⁶⁶Ni in the p3/2–f5/2–p1/2–g9/2 shell model with pairing and quadrupole forces, spin 6

⁶⁶Ni is modelled as ten neutrons outside an inert ⁵⁶Ni core, in the finite basis of the orbits 1p3/2, 0f5/2, 1p1/2 and 0g9/2 at ε = 0, 0.8, 1.1 and 3.5 MeV. They interact only through pairing of time-reversed states, with G = 0.2 MeV (so that a J = 0 pair in one orbit gains (j + ½)G), and the force −0.05 MeV·(r₁r₂/b²)² P₂(cos θ₁₂) between distinct nucleons, for oscillator orbitals of length b. Bound E, the lowest of the 5,281 levels with spin I = 6 and either parity.

Bounds are rounded outwards (lower ones down, upper ones up). Gaps come from the printed numbers.

Some diagonal elements of the interaction V, in MeV:
p3/2–p3/2, J = 0, 2: −0.60, 0.12
p3/2–f5/2, J = 1…4: −0.15, −0.004, 0.15, −0.04
p3/2–p1/2, J = 1, 2: 0.20, 0.04
f5/2–f5/2, J = 0, 2, 4: −0.83, −0.02, 0.12
f5/2–p1/2, J = 2, 3: −0.03, 0.14
p1/2–p1/2, J = 0: −0.20
Between J = 0 pairs in p3/2, f5/2, p1/2, g9/2, V ≈ [−0.60, −0.54, −0.57, −0.63; −0.54, −0.83, −0.59, −0.77; −0.57, −0.59, −0.20, −0.45; −0.63, −0.77, −0.45, −1.37].

Average over all determinants of (p3/2)⁴ (f5/2)⁶. Pair counts times means of the unrounded V are 6·0.001 for p3/2–p3/2, 24·0.010 for p3/2–f5/2 and 15·0.006 for f5/2–f5/2. With Σε = 4.8, this centroid, taken without regard to spin, is 5.14.

H is the sum over 45 pairs of V + (ε₁ + ε₂)/9, whose lowest eigenvalues are at least −2.285 (J = 0⁺), −0.231 (J = 2⁺), −0.108 (J = 0⁺), −0.062 (J = 1⁺) and 0.018 (J = 2⁺). So E ≥ 45·(−2.285) ≥ −102.83. By Yang's bound one pair state holds at most 10·14/(2·22) = 35/11 pairs, so filling the multiplets gives E ≥ (35/11)·(−2.285) + (175/11)·(−0.231) + (35/11)·(−0.108) + (105/11)·(−0.062) + (145/11)·0.018 ≥ −11.65.

Minimizing ⟨H⟩ over two-body density matrices that obey necessary conditions gives a lower bound. Coupled to good angular momentum, the matrix has 65 entries, with ⟨I²⟩ = 42 (which fixes the spin only on average). D, Q and G require ⟨O†O⟩ ≥ 0 for O = aa, a†a† and a†a, and T1 and T2 require ⟨O†O + OO†⟩ ≥ 0 for a†a†a† and a†a†a, in blocks labelled by the rank and parity of O. Where a row's optimum clearly violates a block not yet imposed, one is named.
conditions | blocks, largest size | E ≥ | gap | violated eigenvalue | time
D | 13, 6 | −58.38 | 2474% | G(1⁺): −7.6 | 30 ms
DQ | 26, 6 | −51.61 | 2217% | G(1⁺): −4.0 | 40 ms
DG | 29, 9 | 4.51 | 92% | Q(2⁺): −0.16 | 60 ms
DQG | 42, 9 | 4.80 | 81% | T2(1/2⁻): −0.071 | 80 ms
+T1 | 63, 16 | 4.86 | 78% | T2(1/2⁻): −0.055 | 0.2 s
+T2 | 88, 50 | 5.32 | 61% | – | 0.8 s
From above, diagonalization in the better parity sector (13,211 states, 0.9 s) gives 6.93. So 5.32 ≤ E ≤ 6.93 MeV, with the lower bound from the +T2 row, whose own certificate isn't printed. Gaps to that upper bound are shares of 2.64 MeV, the depth of V's lowest eigenvalue.

In the trial state, the DQG certificate's squares make up its gap of 2.13 MeV (G 91%, D 6%, Q 3%). Of its 16 G blocks, these matter most. Listed, from unrounded values, are the lowest eigenvalue at the DQ optimum, the MeV lost if the block is dropped, its squares' value in the trial state, and the main transitions in its leading square.
block | eigenvalue | loss | value | transitions
(1⁺) | −4.00 | 0.91 | 0.33 | 34% f5/2→p3/2, 28% p3/2→p3/2, 18% p1/2→p1/2
(3⁺) | −4.00 | 0.68 | 0.88 | 100% g9/2→g9/2
(2⁻) | −2.22 | 0.36 | 0.07 | 98% g9/2→f5/2
(3⁻) | −1.72 | 0.31 | 0.06 | 74% g9/2→p3/2, 25% g9/2→f5/2
(4⁻) | −1.70 | 0.17 | 0.14 | 59% g9/2→p1/2, 21% g9/2→p3/2, 15% g9/2→f5/2
(5⁻) | −1.70 | 0.11 | 0.18 | 66% g9/2→p1/2, 16% g9/2→f5/2, 12% g9/2→p3/2
(2⁺) | −4.00 | 0.046 | 0.25 | 36% p1/2→p3/2, 34% p1/2→f5/2, 13% g9/2→g9/2

The orbits' occupations (uncertified), and the number of pairs in the fullest J = 0 state:
optimum | p3/2 | f5/2 | p1/2 | g9/2 | pairs
DQ | 2.00 | 3.00 | 1.00 | 4.00 | 27.53
DQG | 3.57 | 4.63 | 0.76 | 1.04 | 1.79
+T1 | 3.58 | 4.64 | 0.71 | 1.07 | 1.84
+T2 | 3.62 | 4.63 | 0.75 | 1.00 | 1.65
diagonalization | 3.78 | 4.58 | 0.52 | 1.12 | 1.14

With ⟨H⟩ ≤ 6.93 added, the last rung proves that the lowest state has, on average, 2.09 to 4.00 nucleons in p3/2, 2.67 to 5.92 in f5/2, 0.00 to 2.00 in p1/2 and 0.28 to 2.69 in g9/2. So f5/2 holds at least 0.08 fewer than the 6 of simple filling.